Quantum Max Cut on a truncated tetrahedron with capped hexagons

On 16 qubits, hᵢⱼ = (1 − SWAPᵢⱼ)/2 projects on a singlet. Bound the top eigenvalue λ of Σ hᵢⱼ over the 42 edges the path 1–2–…–16, 1–3, 1–5, 1–6, 1–13, 2–10, 2–12, 2–13, 3–5, 3–10, 4–8, 4–9, 4–10, 5–7, 5–8, 6–13, 6–14, 7–14, 7–15, 8–15, 9–11, 9–15, 10–12, 11–15, 11–16, 12–16, 13–16, 14–16.

Bounds are rounded outwards (lower ones down, upper ones up). Percentages come from the printed bounds, and the share of λ that the matching achieves is rounded down.

Any state's score bounds λ from below. A maximum cut, {1,5,7,9,10,13,15,16} | {2,3,4,6,8,11,12,14}, misses 1–5, 1–13, 2–3, 2–12, 3–4, 4–8, 5–7, 6–14, 7–15, 9–10, 9–15, 11–12, 13–16, 15–16, and scores 28/2 as a product state. Singlets on the matching 1–13, 2–12, 3–10, 4–9, 5–8, 6–14, 7–15, 11–16 leave 1/4 on the other edges, and score 8 + 34/4 = 16.5.

From above, a star of d edges has Σh ≤ (d+1)/2, so the positive parts of 2⟨h⟩ − 1 form a fractional matching. Its dual, yᵢ + yⱼ ≥ 1 with y = 1/2 on every vertex, gives λ ≤ (42 + 8)/2 = 25.

Squares of Hermitian operators are nonnegative, and expand by h² = h and {hᵢⱼ, hᵢₖ} = (hᵢⱼ + hᵢₖ − hⱼₖ)/2. Images are under the 24 symmetries generated by (2 3)(4 12)(5 13)(7 14)(8 16)(9 11), (1 2)(5 10)(6 12)(7 11)(8 9)(14 16) and (1 4 7)(2 9 14)(3 8 6)(10 15 13)(11 16 12).
  (3 − 2(h₁,₂ + h₁,₃ + h₂,₃))² = 9 − 6(h₁,₂ + h₁,₃ + h₂,₃), weight 1, 4 images
  (3 − 2(h₁,₂ + h₁,₁₃ + h₂,₁₃))² = 9 − 6(h₁,₂ + h₁,₁₃ + h₂,₁₃), weight 1, 12 images
  (3 − 2(h₁,₅ + h₁,₆ + h₅,₆))² = 9 − 6(h₁,₅ + h₁,₆ + h₅,₆), weight 1, 12 images
The weighted sum is ≥ 0, with constant 4×9 + 12×9 + 12×9 = 252. Each coefficient of −h should reach 12:
  12 edges like 1–2: 2×6 = 12
  24 edges like 1–5: 2×6 = 12
  1–6, 2–12, 3–4, 7–8, 9–11, 14–16: 2×6 = 12
So λ ≤ 252/12 = 21.

Diagonalization certifies 18.5701 ≤ λ ≤ 18.5702. Measured from the lower end, the stars are 35% off and these squares 13%. At level k of a hierarchy, a semidefinite program finds the best sum of squares of degree-k polynomials in Paulis or swaps:
  Pauli level 1 (9 moments): λ ≤ 23.1001, 24% off
  swap level 1 (269 moments, 0.1 s): λ ≤ 19.2588, 3.7% off
  Pauli level 2 (269 moments, 0.4 s): λ ≤ 19.2440, 3.6% off

Uncertified ⟨h⟩ at swap level 1 (in brackets, one of several top eigenstates, symmetrized), for one edge of each symmetry class: 0.48 (0.46) on 1–2, 0.43 (0.42) on 1–5, 0.51 (0.48) on 1–6.

Total spin 8 scores 0. For each lower total spin S, the top eigenvalue, and its bound from swap level 1 with ⟨hS²⟩ = S(S+1)⟨h⟩ imposed:
  S = 7, irrep [15,1], dimension 16 − 1 = 15: 4; bound 4.338
  S = 6, irrep [14,2], dimension 120 − 16 = 104: 7.809; bound 8.274
  S = 5, irrep [13,3], dimension 560 − 120 = 440: 11.282; bound 11.664
  S = 4, irrep [12,4], dimension 1820 − 560 = 1260: 14.147; bound 14.390
  S = 3, irrep [11,5], dimension 4368 − 1820 = 2548: 15.628; bound 16.381
  S = 2, irrep [10,6], dimension 8008 − 4368 = 3640: 16.945; bound 17.841
  S = 1, irrep [9,7], dimension 11440 − 8008 = 3432: 18.039; bound 18.796
  S = 0, irrep [8,8], dimension 12870 − 11440 = 1430: 18.570; bound 19.259
Only S = 0 and 1 have bounds reaching λ.

By the printed squares alone, the matching achieves 16.5/21 ≥ 78.5% of λ.